Bounds on the magnetization curve of the spin-1/2 Heisenberg antiferromagnet on the deltoidal trihexagonal lattice with centred squares, J = (1, 1, 1, 1, 1)

Spins 1/2 sit on the infinite deltoidal trihexagonal lattice with centred squares. Its 2D cell has twelve sites (A, B1 to B3, C1, C2, D1 to D6), and B1(−1,1) is B1 shifted by (−1,1) cells. Each cell's 36 bonds form five symmetry classes:
class 1, J₁ = 1: A–B1, A–B1(−1,1), A–B2, A–B2(0,1), A–B3, A–B3(−1,0) (making a connected net)
class 2, J₂ = 1: B1–C1, B1–C2, B2–C1, B2–C2(−1,0), B3–C1(0,1), B3–C2 (making a connected net)
class 3, J₃ = 1: B1–D1, B1–D2, B1–D3, B1–D5, B2–D1, B2–D2(−1,0), B2–D4(−1,0), B2–D6(0,−1), B3–D3(0,1), B3–D4, B3–D5, B3–D6 (spokes, making a connected net)
class 4, J₄ = 1: C1–D1, C1–D3, C1–D6(0,−1), C2–D2, C2–D4, C2–D5 (spokes, making three-arm stars)
class 5, J₅ = 1: A–D1, A–D2(−1,1), A–D3(−1,1), A–D4(−1,0), A–D5, A–D6 (spokes, making six-arm stars)
H = Σ J Sᵢ·Sⱼ − h Σ Sᶻᵢ counts each bond once, with ħ = 1. Bound the ground-state energy per site e at every h ≥ 0, and the field h* at which all spins become polarized.

Decimal bounds and ranges are rounded outwards (lower ends down, upper ends up). Gaps come from the rounded bounds.

Let c₁, c₂, c₃, c₄, c₅ be the mean of ⟨S·S⟩ over each class, and m that of ⟨Sᶻ⟩, which by site letter is m = (1/12)m(A) + (1/4)m(B) + (1/6)m(C) + (1/2)m(D). Then e = (1/2)c₁ + (1/2)c₂ + c₃ + (1/2)c₄ + (1/2)c₅ − hm. A piece with total spin T has Tᶻ ≤ T, so any rising line under its levels, plotted against T, is an operator inequality in Tᶻ. Averaged over the piece's symmetry copies, it holds for these means in any state. S₁, S₂, … are a piece's spins as listed, and a sum of spins shares its letter with its quantum number.

The bond A–B1 has levels −3/4, 1/4 at T = 0, 1, so c₁ ≥ max[−3/4, m(A) + m(B) − 3/4].
The bond B1–C1 likewise gives c₂ ≥ max[−3/4, m(B) + m(C) − 3/4].
The bond B1–D1 likewise gives c₃ ≥ max[−3/4, m(B) + m(D) − 3/4].
The bond C1–D1 likewise gives c₄ ≥ max[−3/4, m(C) + m(D) − 3/4].
The bond A–D1 likewise gives c₅ ≥ max[−3/4, m(A) + m(D) − 3/4].
(a) On the square pyramid {D1, A, C1, B1, B2}, K = S₂+S₃, L = S₄+S₅ and T = S₁+K+L give S₁·K + S₁·L + K·L = (1/2)T(T+1) − (1/2)L(L+1) − (1/2)K(K+1) − 3/8. Its lowest level for each T is −2, −1/2, 2 at T = 1/2, 3/2, 5/2, and Tᶻ averages to m(A) + 2m(B) + m(C) + m(D). So
  2c₁ + 2c₂ + 2c₃ + c₄ + c₅ ≥ max[−2, (3/2)m(A) + 3m(B) + (3/2)m(C) + (3/2)m(D) − 11/4, (5/2)m(A) + 5m(B) + (5/2)m(C) + (5/2)m(D) − 17/4].
(b) On the triangle {A, B2, D1}, T = S₁+S₂+S₃ gives S₁·S₂ + S₁·S₃ + S₂·S₃ = (1/2)T(T+1) − 9/8. Its lowest level for each T is −3/4, 3/4 at T = 1/2, 3/2, and Tᶻ averages to m(A) + m(B) + m(D). So
  c₁ + c₃ + c₅ ≥ max[−3/4, (3/2)m(A) + (3/2)m(B) + (3/2)m(D) − 3/2].
(c) The triangle {B2, C1, D1} has the levels of (b), and Tᶻ averages to m(B) + m(C) + m(D). So
  c₂ + c₃ + c₄ ≥ max[−3/4, (3/2)m(B) + (3/2)m(C) + (3/2)m(D) − 3/2].
(d) On the bow tie {A, B1, D5, B2, D1}, K = S₂+S₃, L = S₄+S₅, M = K+L and T = S₁+M give 2S₁·M + S₄·S₅ + S₂·S₃ = T(T+1) − M(M+1) + (1/2)L(L+1) + (1/2)K(K+1) − 9/4. Its lowest level for each T is −5/2, −5/2, 5/2 at T = 1/2, 3/2, 5/2, and Tᶻ averages to m(A) + 2m(B) + 2m(D). So
  4c₁ + 2c₃ + 4c₅ ≥ max[−5/2, 5m(A) + 10m(B) + 10m(D) − 10].

Minimizing e under these, with c₁ ≤ 1/4, c₂ ≤ 1/4, c₃ ≤ 1/4, c₄ ≤ 1/4, c₅ ≤ 1/4, |m(A)| ≤ 1/2, |m(B)| ≤ 1/2, |m(C)| ≤ 1/2 and |m(D)| ≤ 1/2, gives a broken line:
h | optimal c₁, c₂, c₃, c₄, c₅ | optimal m(A), m(B), m(C), m(D) | e ≥
0 to 9/2 | −1/4, −1/4, −1/4, −1/4, −1/4 | 0, 0, 0, 1/2 | −3/4 − (1/4)h
9/2 to 36/7 | −1/2, 0, −1/4, 1/4, 0 | 0, 0, 1/2, 1/2 | −3/8 − (1/3)h
36/7 to 8 | −5/8, 3/16, 1/8, 1/4, −1/16 | −1/4, 3/8, 1/2, 1/2 | −(13/32)h
above 8 | 1/4, 1/4, 1/4, 1/4, 1/4 | 1/2, 1/2, 1/2, 1/2 | 3/4 − (1/2)h
As e is concave in h, and its slope is at least −1/2, only the corners need proof, each by a positive combination of the inequalities:
  h = 0: e = (1/2)(c₁ + c₃ + c₅) + (1/2)(c₂ + c₃ + c₄) ≥ −3/8 − 3/8 = −3/4
  h = 9/2: e = (9/8)(−m(D)) + (1/4)(c₁ + c₃ + c₅) + (1/8)(2c₁ + 2c₃ + 2c₅ − 3m(A) − 3m(B) − 3m(D)) + (1/4)(2c₂ + 2c₃ + 2c₄ − 3m(B) − 3m(C) − 3m(D)) ≥ −9/16 − 3/16 − 3/8 − 3/4 = −15/8
  h = 36/7: e = (3/28)(−m(C)) + (9/7)(−m(D)) + (3/28)(c₃ − m(B) − m(D)) + (1/7)(2c₁ + 2c₃ + 2c₅ − 3m(A) − 3m(B) − 3m(D)) + (1/4)(2c₂ + 2c₃ + 2c₄ − 3m(B) − 3m(C) − 3m(D)) + (3/28)(2c₁ + c₃ + 2c₅) ≥ −3/56 − 9/14 − 9/112 − 3/7 − 3/4 − 15/112 = −117/56
  h = 8: e = (7/12)(−m(C)) + 2(−m(D)) + (1/6)(c₃ − m(B) − m(D)) + (1/12)(2c₁ + 2c₃ + 2c₅ − 3m(A) − 3m(B) − 3m(D)) + (1/4)(2c₂ + 2c₃ + 2c₄ − 3m(B) − 3m(C) − 3m(D)) + (1/12)(4c₁ + 2c₃ + 4c₅ − 5m(A) − 10m(B) − 10m(D)) ≥ −7/24 − 1 − 1/8 − 1/4 − 3/4 − 5/6 = −13/4

Trial states give upper bounds. In the cone state the spins have azimuth 0° at A, 120° at B1, 120° at B2, 120° at B3, 0° at C1, 0° at C2, 240° at D1, 240° at D2, 240° at D3, 240° at D4, 240° at D5, 240° at D6 in every cell, and one polar angle θ. So e ≤ −(3/8) sin²θ + (3/4) cos²θ − (1/2)h cos θ, which is least at cos θ = (2/9)h, up to 1.
State 1 has A and C1 down and the rest up: c₁ = −1/4, c₂ = 0, c₃ = 1/4, c₄ = 0, c₅ = −1/4 and m = 1/3, so e ≤ −(1/3)h.
State 2 has A down and the rest up: c₁ = −1/4, c₂ = 1/4, c₃ = 1/4, c₄ = 1/4, c₅ = −1/4 and m = 5/12, so e ≤ 1/4 − (5/12)h.
State 3 has all spins up: c₁ = 1/4, c₂ = 1/4, c₃ = 1/4, c₄ = 1/4, c₅ = 1/4 and m = 1/2, so e ≤ 3/4 − (1/2)h.

The pieces are added one at a time below. Gaps are relative to 0.375, the size of the trial energy at h = 0. The last column is what the inequalities allow once e is at most the trial energy, before that is rounded.
h | e ≥ from bonds | with (a) | with (b) | with (c) | with (d) | e ≤ | gap | m over its saturated value
0 | −2.250 | −1.250 | −1.125 | −0.750 | −0.750 | −0.375 (cone) | 100% | ≤ 0.67
2 | −2.250 | −1.334 | −1.306 | −1.250 | −1.250 | −0.666 (state 1) | 156% | ≤ 0.87
4 | −2.417 | −1.917 | −1.834 | −1.750 | −1.750 | −1.416 (state 2) | 89% | 0.33 to 0.92
6 | −2.750 | −2.625 | −2.500 | −2.500 | −2.438 | −2.250 (state 3) | 50% | 0.50 to 1.00

Above h = 8 the lower bound equals the polarized state's energy, so h* ≤ 8. The cone is lower than that state up to h = 9/2. Small tilts εu, with u = 8, −3, −3, −3, 1, 1, 0, 0, 0, 0, 0, 0 on A, B1, B2, B3, C1, C2, D1, D2, D3, D4, D5, D6, do better. As Σ(uᵢ − uⱼ)² is 726, 96, 108, 6 and 384 by class, they change a cell's energy by ε²/2 times hΣSᵢuᵢ² − ΣJSᵢSⱼ(uᵢ − uⱼ)² = (93/2)h − 330, which is negative for h < 220/31. So 7.096 ≤ h* ≤ 8.000.